Gap between bands 1 and 2 in the continuum model of graphene twisted by 1.25°

Write wave vectors in the basis of two unit moiré reciprocal vectors, the second 60° anticlockwise of the first, so that G has integer entries and K = (1/3, 1/3). In one valley and in meV, layer 1 has 375 σ·p with p = k + G + K, and layer 2 has 375 σ·p with p = k + G − K. Tunnelling from 2 to 1 is T = Σ (80 + 100 σ·n) exp(iq·r), over q = (−1/3, −1/3), (2/3, −1/3), (−1/3, 2/3), where n is q's direction turned anticlockwise by 90°. Number the bands in order as …, −1, 1, …, continuing from the bare cones. Bound Δ = min E₂(k) − max E₁(k).

Bounds, including those on ‖W‖ and |k| below, are rounded outwards (lower ones down, upper ones up). Percentages and bounds on Δ come from the printed numbers.

T is 80 times one sum of three phases on its diagonal, and 100 times two others off it, and the three sums' squared sizes add up to 9. So W, which is all of H but the kinetic term, has ‖W‖ ≤ 3√(80² + 100²) ≤ 385.

H has no lowest level, so a truncated matrix A gives no bound by itself. In the window |E| < 160, and for |k| ≤ 0.578, an omitted wave keeps a margin d = 375(|G ± K| − 0.578) − 385 − 160. If every d is positive, the omitted block of H − E has an inverse between ±1/d, even while W is being switched on. So by the Schur complement, with N states kept, bands 1 and 2 lie between levels N/2 + 1 and N/2 + 2 of A − R and the same levels of A + R, where R = Σ W|p⟩⟨p|W/d over the omitted states. A bound counts only if it falls inside the window. Where a coarse search puts the edges:

states | least d | E₁ at Γ, in A | certified | E₂ at (1/12, −1/12), in A | certified
24 | 375(√(7/3) − 0.578) − 545 ≈ −189 | 34.65 | no bound | 60.39 | no bound
48 | 375(√(13/3) − 0.578) − 545 ≈ 19 | 33.46 | [−85, 141] | 59.12 | [−85, 149]
108 | 375(√(25/3) − 0.578) − 545 ≈ 321 | 33.447 | [33.441, 33.453] | 59.040 | [59.034, 59.046]

In A, E₁ is too high with 24 or 48 states, and E₂ is too high with 24 or 48 states. Threefold rotations leave 1/3 of the zone, a polygon with corners Γ = (0, 0), M′ = (1/2, −1/2), M = (0, 1/2), K′ = (2/3, −1/3) and K = (1/3, 1/3).

k | bare cones | E₁ | E₂
Γ | 217, 217 | [33.4, 33.5] | [64.4, 64.5]
M′ | 108, 108 | [10.7, 10.9] | [131.8, 132.0]
K | 0, 217 | [−0.1, 0.2] | [135.0, 135.4]
K′ | 0, 217 | [−0.1, 0.2] | [135.0, 135.4]

A is affine in k. On a triangle, the top Ritz value of A + R in the centre's states up to band 1 is convex, and so greatest at a corner. Six triangles give E₁ ≤ 52.8:

corners | top Ritz value there
Γ, M, (1/6, 1/6) | 49.1, 28.8, 16.5
Γ, (1/3, −1/6), K | 52.8, 19.8, 30.9
Γ, M′, (1/3, −1/6) | 49.1, 28.8, 16.5
(1/6, 1/6), M, K | 17.4, 23.0, 6.7
(1/3, −1/6), M′, K′ | 17.4, 23.0, 6.7
(1/3, −1/6), K′, K | 17.2, 21.1, 38.2

For E₂, add to A − R a large multiple of the projector on the centre's states up to band 1. By its rank, the least eigenvalue is still at most the level that bounds E₂. That is concave, and so least at a corner. Six triangles give E₂ ≥ 23.5:

corners | least eigenvalue there
Γ, M, (1/6, 1/6) | 23.5, 110.8, 88.3
Γ, (1/4, −1/4), (1/3, −1/6) | 41.7, 66.5, 87.8
Γ, K′, K | 26.8, 101.9, 101.9
(1/6, 1/6), M, K | 87.4, 118.5, 129.3
(1/4, −1/4), M′, (1/3, −1/6) | 72.2, 124.4, 82.7
(1/3, −1/6), M′, K′ | 87.4, 118.5, 129.3

Conversely, E₁ ≥ 33.441 at Γ and E₂ ≤ 59.001 at (3/32, −3/32), found by the bisection below, so Δ ≤ 25.560. The slack is the distance to that, as a share of its size. Now bisect the worst cell repeatedly, each half keeping its parent's bound if that is better.

triangles | max E₁ ≤ | min E₂ ≥ | Δ ≥ | slack | time
6 + 6 | 52.8 | 23.5 | −29.3 | 215% | 0.3 s
24 + 24 | 35.6 | 57.5 | 21.9 | 14% | 1.2 s
100 + 100 | 33.453 | 58.974 | 25.521 | 0.15% | 5.2 s

So 25.521 ≤ Δ ≤ 25.560 meV. Discarding the cells whose bounds rule them out puts the maximum within 0.037 of Γ and the minimum within 0.055 of (3/32, −3/32), up to symmetry.